Bounding an observable with 2-RDM conditions: the π electrons of cyclopentadienone with its C5–H9 bond stretched to 1.40 Å

Cyclopentadienone (C₅H₄O, SMILES O=C1C=CC=C1, with its heavy atoms numbered from the left), with its C5–H9 bond stretched from 1.08 to 1.40 Å. Bond lengths in Å: O–C2 1.20; C3–C4, C5–C6 1.33. We keep 6 electrons in 6 localized RHF/6-31G orbitals, and freeze the other 36. Filled in the mean field: 1 = π(O–C2), 2 = π(C3–C4), 3 = π(C5–C6). Empty: 4 = π*(C3–C4), 5 = π*(C5–C6), 6 = π*(O–C2).

H = Σ h_pq E_pq + ½ Σ (pq|rs)(E_pq E_rs − δ_qr E_ps), where E_pq = a_p†a_q + b_p†b_q, and a and b annihilate up and down electrons. Our bounds are for this finite model, defined by these rounded integrals, with h_pq = h_qp, (pq|rs) = (qp|rs) = (rs|pq) and all others zero. Repulsion integrals under 12 were replaced by their mean field. All energies are in millihartree.
h11 = −1932, h22 = −1763, h33 = −1764, h44 = −1452, h55 = −1451, h66 = −1601, h12 = −56, h13 = −56, h14 = 8, h15 = −8, h16 = 71, h23 = −77, h24 = −22, h25 = −7, h26 = 25, h34 = 7, h35 = 21, h36 = 25, h45 = 102, h46 = 78, h56 = −77
(11|11) = 559, (11|22) = 211, (11|33) = 212, (11|44) = 212, (11|55) = 211, (11|66) = 517, (22|22) = 442, (22|33) = 238, (22|44) = 456, (22|55) = 242, (22|66) = 248, (33|33) = 443, (33|44) = 241, (33|55) = 457, (33|66) = 249, (44|44) = 495, (44|55) = 249, (44|66) = 246, (55|55) = 496, (55|66) = 245, (66|66) = 557
(16|16) = 157, (24|24) = 135, (26|26) = 12, (35|35) = 136, (36|36) = 12
(11|12) = 13, (11|13) = 13, (11|14) = −42, (11|15) = 42, (11|16) = 91, (11|24) = 31, (11|26) = −34, (11|35) = −31, (11|36) = −34, (11|45) = −13, (11|46) = −17, (11|56) = 18, (22|14) = 26, (22|16) = −40, (22|25) = −29, (22|26) = 30, (22|34) = −27, (22|35) = 20, (22|46) = 13, (33|15) = −26, (33|16) = −40, (33|24) = −20, (33|25) = 27, (33|34) = 29, (33|36) = 30, (33|56) = −14, (44|14) = 29, (44|16) = −36, (44|25) = −31, (44|26) = 33, (44|34) = −30, (44|35) = 27, (44|46) = 13, (55|15) = −29, (55|16) = −36, (55|24) = −27, (55|25) = 30, (55|34) = 31, (55|36) = 33, (55|56) = −13, (66|12) = 22, (66|13) = 22, (66|14) = −31, (66|15) = 31, (66|24) = 40, (66|26) = −40, (66|35) = −40, (66|36) = −40, (66|45) = −14
(12|16) = −13, (12|24) = 17, (13|16) = −13, (13|35) = −17, (14|16) = −20, (15|16) = 20, (16|46) = −19, (16|56) = 19, (23|24) = −18, (23|35) = 18, (24|35) = −16, (24|45) = −22, (24|46) = 20, (35|45) = 22, (35|56) = 20

We want two-sided bounds on A = E54, the one-electron density matrix element between π*(C3–C4) and π*(C5–C6), in the lowest singlet. Which conditions matter for it? The variational 2-RDM (two-electron reduced density matrix) lower bound, or bootstrap, is a semidefinite program. Its unknowns are the one- and two-body moments (expectation values), and it minimizes ⟨H⟩ under conditions that the true state meets. The moments that it finds, the minimizer, need not be those of any state. They can be taken real, and averaged over spin rotations. We start with the sum rules ⟨N⟩ = 6, ⟨E_pq N⟩ = 6⟨E_pq⟩ and ⟨S²⟩ = 0, and with ⟨O†O⟩ ≥ 0 for every O that removes two electrons (the P condition), adds two (Q) or moves one (G). To bound A, we minimize ⟨A⟩ or ⟨−A⟩ instead, with the ceiling ⟨H⟩ ≤ −6920.00, which is just above the energy of the trial state. At each step we try further conditions, going on to larger ones, up to a limit, if none gains much. We shortlist them by their results, and from that list keep the cheapest that narrows the range at least nine tenths as much as the best. Tables also give the gain in the energy bound.

For orbital 1, say, α1 = a1†a1, β1 = b1†b1, α1′ = 1 − α1, n1 = E11, m1 = 2 − n1, and S1 is its spin. A configuration lists the number of electrons in each orbital. We compare with a trial state, here the lowest singlet eigenvector, at −6920.005. Its main configurations, with their weights rounded down, are 222000 87.2%, 220020 3.7%, 202200 3.6%, 022002 3.2%, 022011 0.29%, 022101 0.29%. Numbers are computed in floating point unless they are called proved. Proved bounds are rounded outwards. Unproved energies and gains can be off by 1 in their last digit, as we round them so that they add up. Working uses the printed numbers, an expectation value given without working uses the unrounded moments, and a 0 may be a small number rounded.

The trial state has ⟨A⟩ = −0.0235. Adding λA to H, made Hermitian, would change its energy by λ⟨A⟩ − ½χλ² to second order, with χ = 0.179 per hartree. So actual states with a small extra energy g can shift ⟨A⟩ by about √(2χg). P, Q and G bound the energy by −6924.060, which is g = 4.060 below the ceiling, and that suggests a range of ±0.0381. Diagonalizing H + λA for all λ shows that actual singlet states within that g shift it by −0.0452 and +0.0346 at most.

Step 1. The range is −0.0827 to 0.0060, a width of 0.0887. We always look at the end that is further from the trial state's value. Here that is the lower end, the minimizer of ⟨A⟩. We show a few of the moments, rounded, in units of 10⁻⁴. We mostly pick ones that differ a lot from the trial state's, or that A or a test below depends on.
moment | meaning | trial state | minimizer
m2 | holes in π(C3–C4) | 879 | 1474
m3 | holes in π(C5–C6) | 886 | 1482
n4 | electrons in π*(C3–C4) | 898 | 1468
m2n4 | holes in π(C3–C4) times electrons in π*(C3–C4) | 1666 | 2391
E54 | an electron from π*(C3–C4) to π*(C5–C6) | −235 | −827
E64 | an electron from π*(C3–C4) to π*(O–C2) | −270 | −568
E51E14 | electrons from π(O–C2) to π*(C5–C6) and from π*(C3–C4) to π(O–C2) | −38 | −189
Against the trial state, the minimizer changes the terms of H that move no electrons by +48.17. Among the others, it saves most on moving an electron from π*(C3–C4) to π*(C5–C6) (−9.17), then an electron from π(C3–C4) to π(C5–C6) (−7.83), then a pair from π(C3–C4) to π*(C3–C4) (−5.24).
With K = n4 + n5 + n6 electrons excited, ⟨K(K − 1)⟩/⟨K⟩ would be 1 for double excitations alone. It is 1.13 in the trial state and 1.42 in the minimizer, whose excitations come in larger bunches.

In the first two steps we search separately for broken equations ⟨[H, E_pq]⟩ = 0, and may reserve a numbered test for one of them, even if other kinds of test promise more. To find the other numbered tests, we scan thousands of simple inequalities at the minimizer, and pick a few that it breaks, favouring short ones with a large estimated gain.

(1) An eigenstate's energy doesn't change to first order when π*(O–C2) is rotated into π*(C3–C4), so ⟨[H, E46]⟩ = 0. We write out the commutator's largest terms, with the moments as plain numbers, and add the others last.
⟨[H, E46]⟩ = ⟨−90 n4 + 305 E64m1 − 157 E41E61 − 208 E64m2 + 90 n6 + 89 E54 − 20 E61² + …⟩ = −90(0.1468) + 305(−0.0405) − 157(0.0784) − 208(−0.0449) + 90(0.1018) + 89(−0.0827) − 20(−0.3676) + 15.42 ≈ −3.96, which is impossible.

Erdahl's T1 condition is ⟨O†O + OO†⟩ ≥ 0 for any sum O of products of three annihilators. The three-body terms cancel.
(2) This tests the amplitude for moving an electron from π*(C3–C4) to π*(C5–C6) with the T1 operators u = a2a3a4 and v = a2a3a5, writing (u,v) for ⟨u†v + vu†⟩.
(u,u) = ⟨α2α3α4 + α2′α3′α4′⟩ = ⟨½ n4 + ¼ m2m3 − ¼ m2n4 − ¼ m3n4 + ⅓ S2·S3 + ⅓ S2·S4 + ⅓ S3·S4⟩ = ½(1468) + ¼(360) − ¼(2391) − ¼(569) + ⅓(−162) + ⅓(25) + ⅓(−38) ≈ 25.7
(v,v) = ⟨α2α3α5 + α2′α3′α5′⟩ = ⟨½ n5 + ¼ m2m3 − ¼ m2n5 − ¼ m3n5 + ⅓ S2·S3 + ⅓ S2·S5 + ⅓ S3·S5⟩ = ½(1473) + ¼(360) − ¼(580) − ¼(2402) + ⅓(−162) + ⅓(−37) + ⅓(25) = 23
(u,v) = ⟨a5†a4 − a5†a4α2′ − a5†a4α3′⟩ = ⟨½ E54 − ⅙ E54m2 − ⅙ E54m3 − ⅙ E52E24 − ⅙ E53E34⟩ = ½(−827) − ⅙(−655) − ⅙(−656) − ⅙(−311) − ⅙(−312) ≈ −91
For O = u + v, (O,O) = 25.7 + 23 + 2(−91) ≈ −133, which is impossible. The trial state gives 2.1.

T2 is like T1, but for products of a creator followed by two annihilators.
(3) This tests the amplitude for moving an electron from π*(C3–C4) to π*(C5–C6) with the T2 operators u = E51a6, v = E41a6 and w = E51a4.
(u,u) = ⟨n6 + ½ m1n5 − ½ m1n6 − ½ n5n6 − 2 S1·S5⟩ = 1018 + ½(488) − ½(1707) − ½(429) − 2(−19) = 232
(v,v) = ⟨n6 + ½ m1n4 − ½ m1n6 − ½ n4n6 − 2 S1·S4⟩ = 1018 + ½(498) − ½(1707) − ½(426) − 2(−18) = 236.5
(w,w) = ⟨n4 − ½ m1n4 + ½ m1n5 − ½ n4n5 − 2 S1·S5⟩ = 1468 − ½(498) + ½(488) − ½(478) − 2(−19) = 1262
(u,v) = ⟨−½ E54n6 + E51E14⟩ = −½(56) + (−189) = −217
(u,w) = ⟨E64 − ½ E64m1 − ½ E64n5⟩ = −568 − ½(−405) − ½(0) = −365.5
(v,w) = ⟨−½ E54E64⟩ = −½(171) = −85.5
For O = 3u + 2v + w, (O,O) = 9(232) + 4(236.5) + 1262 + 12(−217) + 6(−365.5) + 4(−85.5) = −843, which is impossible. The trial state gives 828.

T2′ extends T2 by letting each of its two squares add its own single annihilators, on any of the same orbitals, to O. Braces limit O to some orbitals. Three sets in braces give the orbitals for each of O's three factors. Doublet or quartet limits O to that spin. A triangle inequality says that the probabilities of an occupation pattern on three spin orbitals and of its opposite have a nonnegative sum. The Brillouin conditions are ⟨[H, E_pq]⟩ = 0, which holds in any eigenstate.
A condition's cost is its number of Lagrange multipliers: one for an equation or inequality, and r(r + 1)/2 for each spin block with r rows, which makes 2034 for P, Q and G.
To search for good orbitals for a type of condition, we estimate the gains of many choices for the end that we look at, solve with up to three of the most promising, and list the best for that end. Other candidates may just take the orbitals of a numbered test. In all we solve with 17 conditions, and list 10.
condition | cost | energy gain | least ⟨A⟩ | greatest ⟨A⟩ | width
(2) alone | 1 | 0.355 | −0.0789 | 0.0057 | 0.0846
(1) alone | 1 | 0.000 | −0.0820 | 0.0058 | 0.0878
(3) alone | 1 | 0.052 | −0.0823 | 0.0060 | 0.0883
Brillouin conditions | 15 | 0.000 | −0.0816 | 0.0055 | 0.0871
T2 on {4,5} | 39 | 0.266 | −0.0797 | 0.0060 | 0.0857
T2 on {4,5}†{1}{4,6} | 46 | 0.281 | −0.0786 | 0.0060 | 0.0846
T2′ on {4,5} | 81 | 0.266 | −0.0797 | 0.0060 | 0.0857
quartet T2 on {4,5,6}†{2,4,5}{3,4,5} | 171 | 0.943 | −0.0731 | 0.0045 | 0.0776
T1 on {2,3,4,5} | 220 | 0.854 | −0.0737 | 0.0037 | 0.0774
all triangle inequalities | 440 | 0.000 | −0.0827 | 0.0060 | 0.0887
The Brillouin conditions close 0% of the energy gap, and 2% of the range. We keep quartet T2 on {4,5,6}†{2,4,5}{3,4,5}.

Step 2. We look at the lower end, the minimizer of ⟨A⟩.
moment | meaning | trial state | minimizer
m2 | holes in π(C3–C4) | 879 | 1367
m3 | holes in π(C5–C6) | 886 | 1374
n4 | electrons in π*(C3–C4) | 898 | 1362
E32 | an electron from π(C3–C4) to π(C5–C6) | 196 | 592
E54 | an electron from π*(C3–C4) to π*(C5–C6) | −235 | −731
⟨K(K − 1)⟩/⟨K⟩ is 1.42, against 1.13 in the trial state.

The stability condition is ⟨[O†, [H, O]]⟩ ≥ 0 for every combination O of the E_pq, which keeps N and S and so can't lower the energy.
We solve with 23 conditions, and list 9.
condition | cost | energy gain | least ⟨A⟩ | greatest ⟨A⟩ | width
Brillouin conditions | 15 | 0.001 | −0.0724 | 0.0040 | 0.0764
T2′ on {2,3} | 81 | 0.028 | −0.0730 | 0.0042 | 0.0772
T1 on {1}{5,6}{2,3,5,6} | 93 | 0.167 | −0.0707 | 0.0036 | 0.0743
quartet T2 on {1,4,5,6} | 300 | 0.348 | −0.0679 | 0.0042 | 0.0721
T2 on {4,5}†{5,6}{1,4,6} | 308 | 0.037 | −0.0719 | 0.0045 | 0.0764
T2′ on {4,5,6} | 606 | 0.106 | −0.0712 | 0.0045 | 0.0757
stability condition | 666 | 0.000 | −0.0731 | 0.0045 | 0.0776
T2′ on {4,6}†{3,4,5}{4,5,6} | 744 | 0.114 | −0.0711 | 0.0044 | 0.0755
T1 on {2,3,4,5,6} | 875 | 1.097 | −0.0595 | 0.0001 | 0.0596
We keep T1 on {2,3,4,5,6}.

Step 3. We look at the lower end, the minimizer of ⟨A⟩.
moment | meaning | trial state | minimizer
m2 | holes in π(C3–C4) | 879 | 1219
m3 | holes in π(C5–C6) | 886 | 1227
m3n4 | holes in π(C5–C6) times electrons in π*(C3–C4) | 120 | 460
m3n5 | holes in π(C5–C6) times electrons in π*(C5–C6) | 1681 | 2116
E54 | an electron from π*(C3–C4) to π*(C5–C6) | −235 | −595
⟨K(K − 1)⟩/⟨K⟩ is 1.39, against 1.13 in the trial state.

(4) This tests the amplitude for moving two electrons from π(C5–C6) and π*(C5–C6) to π(C3–C4) and π*(O–C2) with the T1 operators u = a3a4a5, v = a1a4a6 and w = a2a4a6.
(u,u) = ⟨α3α4α5 + α3′α4′α5′⟩ = ⟨½ m3 − ¼ m3n4 − ¼ m3n5 + ¼ n4n5 + ⅓ S3·S4 + ⅓ S3·S5 + ⅓ S4·S5⟩ = 25
(v,v) = ⟨α1α4α6 + α1′α4′α6′⟩ = ⟨½ m1 − ¼ m1n4 − ¼ m1n6 + ¼ n4n6 + ⅓ S1·S4 + ⅓ S1·S6 + ⅓ S4·S6⟩ = 27
(w,w) = ⟨α2α4α6 + α2′α4′α6′⟩ = ⟨½ m2 − ¼ m2n4 − ¼ m2n6 + ¼ n4n6 + ⅓ S2·S4 + ⅓ S2·S6 + ⅓ S4·S6⟩ = 65
(u,v) = ⟨a1†a6†a5a3⟩ = ⟨⅙ E13E65 − ⅙ E63E15⟩ = 14
(u,w) = ⟨a2†a6†a5a3⟩ = ⟨⅙ E23E65 − ⅙ E63E25⟩ = 31
(v,w) = ⟨−a2†a1 + a2†a1α4 + a2†a1α6⟩ = ⟨−½ E21 + ⅙ E21n4 + ⅙ E21n6 − ⅙ E41E24 − ⅙ E61E26⟩ = −21
For O = 3u − 2v − 2w, (O,O) = 9(25) + 4(27) + 4(65) − 12(14) − 12(31) + 8(−21) = −115, which is impossible. The trial state gives 63.

We can ask that a few orbitals have a positive reduced density matrix, with only the electron numbers and spins that the other orbitals can complete. Its higher moments are new unknowns, shared with any other condition on those orbitals.
We solve with 26 conditions, and list 10. From a long list like this one we also drop some at random, but never the best of all for that end.
condition | cost | energy gain | least ⟨A⟩ | greatest ⟨A⟩ | width
(4) alone | 1 | 0.017 | −0.0594 | 0.0001 | 0.0595
Brillouin conditions | 15 | 0.004 | −0.0590 | −0.0003 | 0.0587
density matrix of {1,2,3} | 105 | 0.031 | −0.0588 | −0.0001 | 0.0587
density matrices of {1,2,3}, {1,4,6} and {1,5,6} | 315 | 0.090 | −0.0584 | −0.0007 | 0.0577
T2 on {1,2,3,6}†{1,2}{1,3} | 484 | 0.042 | −0.0589 | −0.0002 | 0.0587
stability condition | 666 | 0.000 | −0.0595 | 0.0001 | 0.0596
T1 on {1,2,3,4,6} | 875 | 0.524 | −0.0529 | −0.0036 | 0.0493
density matrices of {1,2,3,4} and {1,4,5,6} | 1720 | 0.641 | −0.0517 | −0.0043 | 0.0474
all of T1 | 2695 | 1.338 | −0.0415 | −0.0095 | 0.0320
T2 on {1,2}†{1,2,3,4,5,6}{1,2,3,4,5,6} | 3093 | 0.212 | −0.0572 | −0.0014 | 0.0558
We keep all of T1.

Step 4. We look at the lower end, the minimizer of ⟨A⟩.
moment | meaning | trial state | minimizer
m2 | holes in π(C3–C4) | 879 | 1031
m3 | holes in π(C5–C6) | 886 | 1038
n4 | electrons in π*(C3–C4) | 898 | 1045
E32 | an electron from π(C3–C4) to π(C5–C6) | 196 | 328
E54 | an electron from π*(C3–C4) to π*(C5–C6) | −235 | −415

Three-positivity is ⟨O†O⟩ ≥ 0 for every O with terms of degree one and three, with the three-body moments as new unknowns.
We solve with 22 conditions, and list 10.
condition | cost | energy gain | least ⟨A⟩ | greatest ⟨A⟩ | width
Brillouin conditions | 15 | 0.000 | −0.0412 | −0.0097 | 0.0315
density matrix of {1,2,3} | 105 | 0.000 | −0.0415 | −0.0095 | 0.0320
T2′ on {1,2,3} | 606 | 0.000 | −0.0415 | −0.0095 | 0.0320
stability condition | 666 | 0.000 | −0.0415 | −0.0095 | 0.0320
density matrix of {2,3,4,5} | 860 | 0.171 | −0.0393 | −0.0113 | 0.0280
T1 on {1,2,3,4,5} | 875 | 0.000 | −0.0415 | −0.0095 | 0.0320
three-positivity on {1,2,3} | 1094 | 0.000 | −0.0415 | −0.0095 | 0.0320
quartet T2 on {1,2,3,4,5,6}†{2,4,5,6}{3,4,5,6} | 1830 | 0.017 | −0.0412 | −0.0098 | 0.0314
T2 on {1,2,3,4,5,6}†{2,3}{2,4,5,6} | 4998 | 0.007 | −0.0415 | −0.0098 | 0.0317
T2 on {1,2,3,4,5,6}†{3,4,5,6}{2,3,4,5,6} | 12270 | 0.102 | −0.0406 | −0.0110 | 0.0296
We keep the density matrix of {2,3,4,5}.

For comparison, we add whole conditions to P, Q and G in place of ours.
condition | cost | energy gap | width | width with the Brillouin conditions too
all of T1 | 2695 | 0.677 | 0.0320 | 0.0315
all of T2′ | 30201 | 0.102 | 0.0125 | 0.0123

For the conditions that we kept, the Lagrange multipliers write A and −A as constants plus terms with nonnegative expectation values (sum-of-squares certificates, too long to print). Rounding them and the trial state, checking in exact arithmetic and rounding the result outwards proves −0.0394 ≤ ⟨A⟩ ≤ −0.0113.